Choosing moments to bound the energy of a seven-site cluster with 10 bonds in the Hubbard model

The seven sites have one orbital each, and the 10 bonds are 1–2–3–4–5–6, 1–7, 2–4, 2–7, 4–6 and 4–7. The Hamiltonian is H = −t Σ hᵢⱼ + Σ εᵢnᵢ + U Σ nᵢ↑nᵢ↓, where hᵢⱼ = Σσ (c†ᵢσ cⱼσ + h.c.) hops along a bond. Here t = 1 and U = 12, so energies are in units of t. The site energy εᵢ is 1 on site 3, and 0 elsewhere.

E₀ is the lowest energy of this finite lattice model with four electrons. Which of 11 families of constraints raise a lower bound on it most cheaply?

Bounds are rounded outwards (lower ones down, upper ones up), and in the table of candidates, shares between 1.5% and 2% are rounded down. Unless stated otherwise, gaps and percentages come from the printed numbers.

The one-electron levels are −3.103, −1.508, 0, 0.759, 1, 1.701 and 2.151, so four free electrons close a shell below a gap of 1.508, at a total of −9.22. With the interaction, the best determinant found, which breaks spin symmetry with |n↑ − n↓| up to 0.73, gives E₀ ≤ −4.4692, and a Lanczos vector of spin 0 over 441 determinants gives E₀ ≤ −6.2802. Their difference, 1.8110, serves as the correlation energy.

A ground state makes the matrix ⟨A†B⟩ positive semidefinite for A, B in any list of operators, and has ⟨A†(Σnᵢ − 4)⟩ = 0, so the least ⟨H⟩ under these conditions is a lower bound. The first list has 1, cᵢσ, nᵢ, nᵢ↑nᵢ↓, cᵢ↑cᵢ↓, the spins Sᵢ and their adjoints. Averaging over spin rotations and the symmetry (5↔6) leaves 123 unknown moments, and the bound is −9.2225, which up to rounding is no better than dropping the interaction. No state has the optimal moments found. They make site 4 empty, single and double with probabilities p₀ = 0.268, p₁ = 0.732 and p₂ = 0.000, for which Cauchy–Schwarz limits √(⟨h₂₄⟩² + ⟨h₃₄⟩² + ⟨h₄₅⟩² + ⟨h₄₆⟩² + ⟨h₄₇⟩²) to √(8p₁)(√p₀ + √p₂) = 1.25, yet they have √(0.720² + 0.524² + 1.124² + 1.124² + 0.595²) = 1.92.

At site 7 the equations of motion are
  [c₇↑, H] = −c₁↑ − c₂↑ − c₄↑ + 12n₇↓c₇↑,
  [n₇↓c₇↑, H] = 12n₇↓c₇↑ − (n₇↓c₁↑ − S⁻₇c₁↓ + c†₁↓c₇↑c₇↓) − (n₇↓c₂↑ − S⁻₇c₂↓ + c†₂↓c₇↑c₇↓) − (n₇↓c₄↑ − S⁻₇c₄↓ + c†₄↓c₇↑c₇↓).
They suggest some of these 11 candidates, each taken together with adjoints, spin-rotated images and i ↔ j:
- Hubbard operators: nᵢ↓cᵢ↑ on the 7 sites
- hops: Σσ c†ᵢσ cⱼσ on the 10 bonds
- triplet pairs: cᵢ↑cⱼ↑ on the 10 bonds
- spin-dressed electrons: Sᶻᵢcⱼ↑ + S⁻ᵢcⱼ↓ on the 10 bonds
- charge-dressed electrons: nᵢcⱼ↑ on the 10 bonds
- pair-dressed holes: c†ⱼ↓cᵢ↑cᵢ↓ on the 10 bonds
- exchange operators: Sᵢ·Sⱼ on the 10 bonds
- assisted hops: Σσ (nᵢ,−σ − ½)c†ᵢσ cⱼσ on the 10 bonds
- distant spin dressings: Sᶻᵢcₖ↑ + S⁻ᵢcₖ↓ on the 9 pairs i, k two bonds apart
- two-site density matrices: ρ ⪰ 0 on the 10 bonds
- three-site density matrices: ρ ⪰ 0 on the 15 connected triples

Each round tries every candidate left. The table gives the share of the remaining gap that it closes, and in brackets the moments that it adds. Of those that close at least 2% and a third of the round's largest share, the best per added moment is kept. A row ends when its family is kept. We stop after six rounds. Figures for sets whose bounds aren't printed use unrounded values.

candidate | round 1 | round 2 | round 3 | round 4 | round 5 | round 6
Hubbard operators | 71% (47) | 65% (21)
hops | 30% (160) | 25% (143) | 8% (143) | 5% (121) | 0.1% (86) | 5% (63)
triplet pairs | 0% (30) | 1% (30) | 0% (30) | 0% (30) | 0% (11) | 0% (11)
spin-dressed electrons | 0% (212) | 25% (186) | 74% (236)
charge-dressed electrons | 15% (201) | 33% (175) | 49% (225) | 54% (330)
pair-dressed holes | 60% (185) | 40% (168) | 21% (239) | 46% (344) | 31% (449) | 36% (521)
exchange operators | 0% (102) | 0.1% (102) | 0.1% (102) | 1% (91) | 0.1% (75) | 1% (68)
assisted hops | 59% (456) | 35% (430) | 25% (424) | 5% (403) | 0.1% (315) | 1.5% (315)
distant spin dressings | 0% (145) | 1% (145) | 41% (175) | 40% (286) | 54% (348)
two-site density matrices | 43% (26)
three-site density matrices | 79% (834) | 63% (808) | 63% (790) | 62% (648) | 52% (516) | 45% (500)

round | added | moments | largest block | seconds for the kept set | E₀ ≥ | gap/correlation energy
1 | two-site density matrices | 149 | 12 | 0.1 | −7.9504 | 92%
2 | Hubbard operators | 170 | 12 | 1.2 | −6.8623 | 32%
3 | spin-dressed electrons | 406 | 29 | 0.2 | −6.4331 | 8.4%
4 | charge-dressed electrons | 736 | 46 | 0.7 | −6.3507 | 3.9%
5 | distant spin dressings | 1084 | 58 | 1.4 | −6.3125 | 1.8%
6 | three-site density matrices | 1584 | 58 | 4.7 | −6.2981 | 0.99%

The spin-dressed electrons work together with the two-site density matrices: they raise the bound by under 0.001 in round 1, but by 0.411 in round 2. Once the Hubbard operators are in, the gain from pair-dressed holes falls from 0.668 to 0.122. Leaving one family out of the final set multiplies its gap by 1.00 (two-site density matrices), 11 (Hubbard operators), 3.2 (spin-dressed electrons), 2.2 (charge-dressed electrons), 1.89 (distant spin dressings) and 1.80 (three-site density matrices).

Here are some uncertified moments of the optima found, beside the symmetry-averaged trial state's. Some spin correlations are left out.

moment | round 1 | round 2 | round 6 | trial state
⟨n₁⟩ | 0.654 | 0.643 | 0.616 | 0.611
⟨n₂⟩ | 0.614 | 0.612 | 0.612 | 0.612
⟨n₃⟩ | 0.278 | 0.396 | 0.224 | 0.216
⟨n₄⟩ | 0.737 | 0.633 | 0.629 | 0.626
⟨n₅⟩ | 0.567 | 0.590 | 0.671 | 0.679
⟨n₁↑n₁↓⟩ | 0.005 | 0.006 | 0.008 | 0.008
⟨n₂↑n₂↓⟩ | 0.010 | 0.010 | 0.016 | 0.016
⟨n₃↑n₃↓⟩ | 0.0002 | 0.002 | 0.001 | 0.001
⟨n₄↑n₄↓⟩ | 0.011 | 0.010 | 0.020 | 0.021
⟨n₅↑n₅↓⟩ | 0.005 | 0.006 | 0.011 | 0.011
⟨h₁₂⟩ | 0.797 | 0.778 | 0.825 | 0.832
⟨h₁₇⟩ | 0.925 | 0.957 | 0.876 | 0.878
⟨h₂₃⟩ | 0.731 | 0.732 | 0.587 | 0.582
⟨h₂₄⟩ | 0.931 | 0.655 | 0.565 | 0.558
⟨h₂₇⟩ | 1.000 | 0.872 | 0.918 | 0.922
⟨S₁·S₂⟩ | – | – | −0.162 | −0.164
⟨S₁·S₇⟩ | – | – | −0.147 | −0.149
⟨S₂·S₃⟩ | – | – | −0.033 | −0.034
⟨S₂·S₄⟩ | – | – | −0.075 | −0.072

The mean occupations per one-electron orbital, each rounded on its own, are:

level | round 1 | round 2 | round 6 | trial state
−3.103 | 1.938 | 1.746 | 1.740 | 1.739
−1.508 | 1.733 | 1.458 | 1.607 | 1.614
0.000 | 0.156 | 0.620 | 0.163 | 0.148
0.759 | 0.062 | 0.075 | 0.132 | 0.128
1.000 | 0.062 | 0.089 | 0.202 | 0.210
1.701 | 0.035 | 0.005 | 0.087 | 0.089
2.151 | 0.013 | 0.008 | 0.069 | 0.071

With the multipliers checked in interval arithmetic, the families kept give −6.2981 ≤ E₀ ≤ −6.2802. For other values of U, here is the bracket with the first list and Hubbard operators, and the share of it that one more family closes.

U | −8 | −2 | 1 | 2 | 4 | 8 | 16
E₀ ≤ | −18.831 | −10.777 | −8.645 | −8.177 | −7.487 | −6.696 | −6.030
E₀ ≥ | −19.292 | −10.884 | −8.674 | −8.279 | −7.793 | −7.352 | −7.014
hops | 0% | 0% | 0% | 0% | 1% | 4% | 3%
triplet pairs | 0% | 0% | 0% | 0% | 0% | 0% | 0%
spin-dressed electrons | 18% | 54% | 77% | 79% | 80% | 80% | 79%
charge-dressed electrons | 44% | 60% | 73% | 72% | 69% | 66% | 65%
pair-dressed holes | 29% | 36% | 41% | 41% | 39% | 34% | 24%
exchange operators | 0% | 0% | 0% | 0% | 0% | 0% | 0%
assisted hops | 10% | 10% | 17% | 22% | 32% | 40% | 48%
distant spin dressings | 7% | 40% | 61% | 63% | 64% | 56% | 35%
two-site density matrices | 11% | 20% | 23% | 24% | 31% | 34% | 31%
three-site density matrices | 40% | 51% | 60% | 63% | 68% | 73% | 76%